Certified correlations of a spin-½ Heisenberg strip with four sites, one pentagon and one hexagon per cell

Each cell n ∈ ℤ has spins aₙ, bₙ, cₙ and dₙ of length ½ (ħ = 1), and

H = Σₙ [aₙ·bₙ + aₙ·dₙ + bₙ·aₙ₊₁ + 0.25 cₙ·bₙ₊₁ + cₙ·cₙ₊₁ + dₙ·cₙ₊₁].

Bound the mean of O = cₙ·dₙ, averaged over n, in every ground state, and then other correlations.

Bounds are rounded outwards (lower ones down, upper ones up). Widths come from the printed bounds.

The spectrum of O runs from −0.75 to 0.25. A matrix-product state of bond dimension χ = 48 has energy at most U = −1.8428 per cell. A ground state of H is a trial state for H + tΣₙO, so if that operator's energy is at least L(t), then t⟨O⟩ ≥ L(t) − U.

For t = 1, that operator is the sum of the translates of

K = a₂·b₂ + a₂·d₂ + b₁·a₂ + 0.25 c₁·b₂ + c₁·c₂ + d₁·c₂ + c₁·d₁.

The sectors of K begin at −2.1234 for total spin ½, −2.025 for 3/2, −0.451 for 5/2 and 1.5625 for 7/2. So ⟨O⟩ ≥ (−2.124 + 1.8428)/1 ≥ −0.282.

Averaged over translations, any state's density matrix on the consecutive sites b₁, c₁, d₁, a₂, b₂, c₂, d₂, a₃, b₃, c₃, d₃ (written b₁…d₃) has equal marginals on its first and last seven spins. Minimizing the energy over all such matrices, at round values of t picked with hindsight from the optimization below, gives:

t | L(t) | ⟨O⟩
−5 | −3.027 | ≤ 0.237
−2 | −2.312 | ≤ 0.235
−1 | −2.091 | ≤ 0.249
0.2 | −1.8735 | ≥ −0.154
0.5 | −1.851 | ≥ −0.017
1 | −1.888 | ≥ −0.046

With t optimized for each side, and shown rounded, the interval closes as follows. Each row rests on separate certificates, which are not printed. At infinite t, H drops out, which leaves a bound on O alone, such as an end of its spectrum. Widths are fractions of the operator's spectral range.

best cluster tried of each length, by L(0) | L(0) | best t (lower, upper) | ⟨O⟩ | width | time
b₁…d₂ | −2.088 | 0.98, −∞ | −0.213 to 0.25 | 46% | 0.1 s
b₁…a₃ | −2.075 | 0.967, −∞ | −0.174 to 0.25 | 42% | 0.2 s
d₁…d₃ | −2.027 | 1.066, −∞ | −0.133 to 0.25 | 38% | 0.3 s
b₁…c₃ | −1.929 | 0.697, −7.2 | −0.053 to 0.248 | 30% | 0.8 s
b₁…d₃ | −1.901 | 0.61, −2.56 | −0.011 to 0.234 | 25% | 3 s

Without any U, b₁…d₃ allows −0.75 to 0.25; with U = −1.154 (χ = 1), −0.682 to 0.25; with U = −1.46 (χ = 2), −0.418 to 0.25; with U = −1.722 (χ = 4), −0.165 to 0.25; with U = −1.815 (χ = 8), −0.053 to 0.243.

The same method bounds other means. The last two columns, from the density matrix that gives L(0) and from the trial state, are uncertified.

operator | spectral range | proved on b₁…d₃ | width | at L(0) | trial state
aₙ·bₙ | 1 | −0.665 to −0.120 | 55% | −0.426 | −0.497
aₙ·dₙ | 1 | −0.499 to −0.035 | 46% | −0.226 | −0.193
bₙ·aₙ₊₁ | 1 | −0.655 to −0.123 | 53% | −0.425 | −0.330
cₙ·bₙ₊₁ | 1 | −0.326 to 0.079 | 41% | −0.082 | −0.077
cₙ·cₙ₊₁ | 1 | −0.453 to −0.016 | 44% | −0.262 | −0.204
dₙ·cₙ₊₁ | 1 | −0.716 to −0.198 | 52% | −0.540 | −0.599
bₙ·cₙ | 1 | −0.180 to 0.104 | 28% | −0.027 | −0.014
cₙ·dₙ | 1 | −0.011 to 0.234 | 25% | 0.150 | 0.146
dₙ·aₙ₊₁ | 1 | −0.219 to 0.117 | 34% | −0.021 | 0.003

The signs of ⟨cₙ·bₙ₊₁⟩, ⟨bₙ·cₙ⟩, ⟨cₙ·dₙ⟩ and ⟨dₙ·aₙ₊₁⟩ stay open.